Bounds from closed walks for the Hubbard model on the two-leg ladder at n = 1

Spin-½ electrons move on an infinite one-dimensional lattice with sites A and B in each cell. Each cell's bonds, with the far end's cell offset in brackets, are of two types:
  α (legs): A–A(1), B–B(1), with t = 1
  β (rungs): A–B, with t = 0.5
Each site has three bonds.

  H = −Σ_bonds t T_ij + Σ_sites U d_i,

with T_ij = Σ_σ (c†_iσ c_jσ + h.c.), n_i = n_i↑ + n_i↓ and d_i = n_i↑ n_i↓. Here U = 4. There is n = 1 electron per site, and e is the ground-state energy per site. What do closed walks prove about e and ⟨d⟩?

Bounds are rounded outwards (lower ones down, upper ones up). Gaps come from the printed bounds, as does the percentage after “at least”, which is rounded down.

The Langer–Mattis bound. The lattice is bipartite, so averaging over particle–hole conjugation makes every ⟨n_iσ⟩ = ½. Then b_iσ = (2n_i,−σ − 1)c_iσ has {b, b†} = 1 and ⟨{c, b†}⟩ = 0, so c and b obey Pauli's principle as two orbitals would. Since d = (c†b + b†c)/4 + n_σ/2, H is quadratic in them apart from U/4 per site, and a level ε of the hopping matrix gives the block [[ε, 0.5], [0.5, 0]] for each spin. Filling the negative levels gives
  e ≥ 1 − avg √(ε² + 1),
where avg is the mean over that matrix's spectrum. The Fermi sea in a staggered magnetic field ±Δ has ⟨d_i⟩ = ¼ − m_i², m_i being its staggered shift of ⟨n_i↑⟩. With |U|m² ≥ 2Δm − Δ²/|U|,
  e ≤ 1 + Δ²/4 − avg √(ε² + Δ²).

At wave number k the levels solve ε² + (4 cos k)ε + 1.75 + 2 cos 2k = 0. Let w count the walks of j steps to each site, weighted by the product of their t. Then Σw², averaged over the start, is M_2j = avg ε^2j.
  From A (and likewise B), by j:
    1: 1 on A(−1), A(1); 0.5 on B. Σw² = 2.25.
    2: 2.25 on A; 1 on A(−2), B(−1), B(1), A(2). Σw² = 9.0625.
    3: 3.75 on A(−1), A(1); 3.125 on B; 1.5 on B(−2), B(2); 1 on A(−3), A(3). Σw² = 44.390625.
    4: 9.0625 on A; 6.5 on B(−1), B(1); 5.5 on A(−2), A(2); 2 on B(−3), B(3); 1 on A(−4), A(4). Σw² = 60705/256.
Carried on to j = 6, this gives M_2 = 2.25, M_4 = 9.0625, M_6 = 44.390625, M_8 = 60705/256, M_10 ≈ 1322.0 and M_12 ≈ 7548.1. Numbers marked ≈ are rounded from exact fractions, which the later steps use.

In x = ε², the square root has negative even derivatives and positive odd ones. So Gauss's quadrature overestimates its mean, and Radau's, with an extra node at x = 0, underestimates it.
  One Gauss node, at M_2: e ≥ 1 − √(2.25 + 1) ≥ −0.8028.
  One Radau node, at M_4/M_2 = 145/36 with weight M_2²/M_4 = 81/145, and Δ = 1.6: 1 + 0.64 − (64/145) × 1.6 − (81/145)√(145/36 + 2.56) gives e ≤ −0.5000.
More nodes are zeros of the orthogonal polynomials P_(j+1) = εP_j − a_j P_(j−1), with a_j = 2.25, 16/9, 71/36, 99/71, 385/284, 7384/4235. An equation with ≈ has rounded coefficients, and the nodes solve the exact one. Each sum is of weight × square root, and its bound is certified from unrounded values.
  Gauss, to M_6: 16x² − 96x + 71 = 0 at 0.86400 and 5.13600; 0.67556 × 1.36528 + 0.32444 × 2.47710 ≈ 1.72600, so e ≥ −0.7260.
  Radau, to M_8, Δ = 1.5: 1136x² − 8400x + 11421 = 0 at 1.79575 and 5.59862; 0.24656 × 1.50000 + 0.51756 × 2.01140 + 0.23588 × 2.80154 ≈ 2.07169, so e ≤ −0.5091.
  Gauss, to M_10: 64x³ − 560x² + 1164x − 385 = 0 at 0.40660, 2.55677 and 5.78663; 0.43957 × 1.18600 + 0.36278 × 1.88594 + 0.19765 × 2.60512 ≈ 1.72041, so e ≥ −0.7205.
  Radau, to M_12, Δ = 1.5: x³ − 10.494x² + 31.08x − 23.545 ≈ 0 at 1.16478, 3.42244 and 5.90635; 0.18357 × 1.50000 + 0.42749 × 1.84791 + 0.21948 × 2.38169 + 0.16946 × 2.85593 ≈ 2.07202, so e ≤ −0.5095.
Walks of 16 steps give −0.7199 ≤ e ≤ −0.5095, and of 24 or 32 steps give −0.7198 ≤ e ≤ −0.5095, in <0.1 s. By Radau's rule the lower formula is at most −0.7197.

Anderson's bound instead spreads one cell of H − μN over equivalent terms of an operator h on the sites A0 B0 A1 B1 A2 B2, numbered from 1, and takes its lowest level over all particle numbers. Sites are named by position, so B1 is site B of cell 1. The best weights, at μ = 2.22, round to
  h = −2(T_13 + T_24 + T_35 + T_46)/4 − 0.07(T_12 + T_56)/2 − 0.43 T_34 + 1.42(d_1 + d_2 + d_5 + d_6)/4 + 6.58(d_3 + d_4)/2 − (n_1 + n_2 + n_5 + n_6)/4 − 3.44(n_3 + n_4)/2.
With 0, 1, 2, … electrons the lowest levels are about 0.00, −2.39, −4.24, −4.98, −5.60, −5.81, −5.979, −5.958, −5.89, −5.41, −4.82, −3.12, −0.88. The proved minimum gives e ≥ [−5.9788 + 2.22 × 2]/2 = −0.7694.
Below, U varies, and the best bounds' gap is relative to |upper bound|.
U | Langer–Mattis | cluster | upper bound | gap
1 | −1.1037 | −1.2687 | −1.0599 | 4.1%
2 | −0.9444 | −1.0717 | −0.8234 | 15%
4 | −0.7198 | −0.7694 | −0.5095 | 41%
8 | −0.4700 | −0.4393 | −0.2736 | 61%
16 | −0.2659 | −0.2172 | −0.1395 | 56%
The cluster is better at U = 8 and 16. At large U the two formulas tend to −4.5/|U| and −2.25/|U|.

At U = 4, a matrix-product state of bond dimension 100 improves the upper bound to −0.5993, so at least 42% of the gap between the two 32-step bounds lies on the upper side. Thus −0.7198 ≤ e ≤ −0.5993. The lower bound comes from walks of 32 steps, by a separate certificate that is not shown. Since e is concave in U with slope ⟨d⟩, the chord to U = 8 gives ⟨d⟩ ≥ (−0.4393 + 0.5993)/4 ≥ 0.040, and that to U = 1 gives ⟨d⟩ ≤ (−0.5993 + 1.1037)/3 ≤ 0.169. Uncertified, the lower formula's slope is 0.090, and the best trial state has 0.103.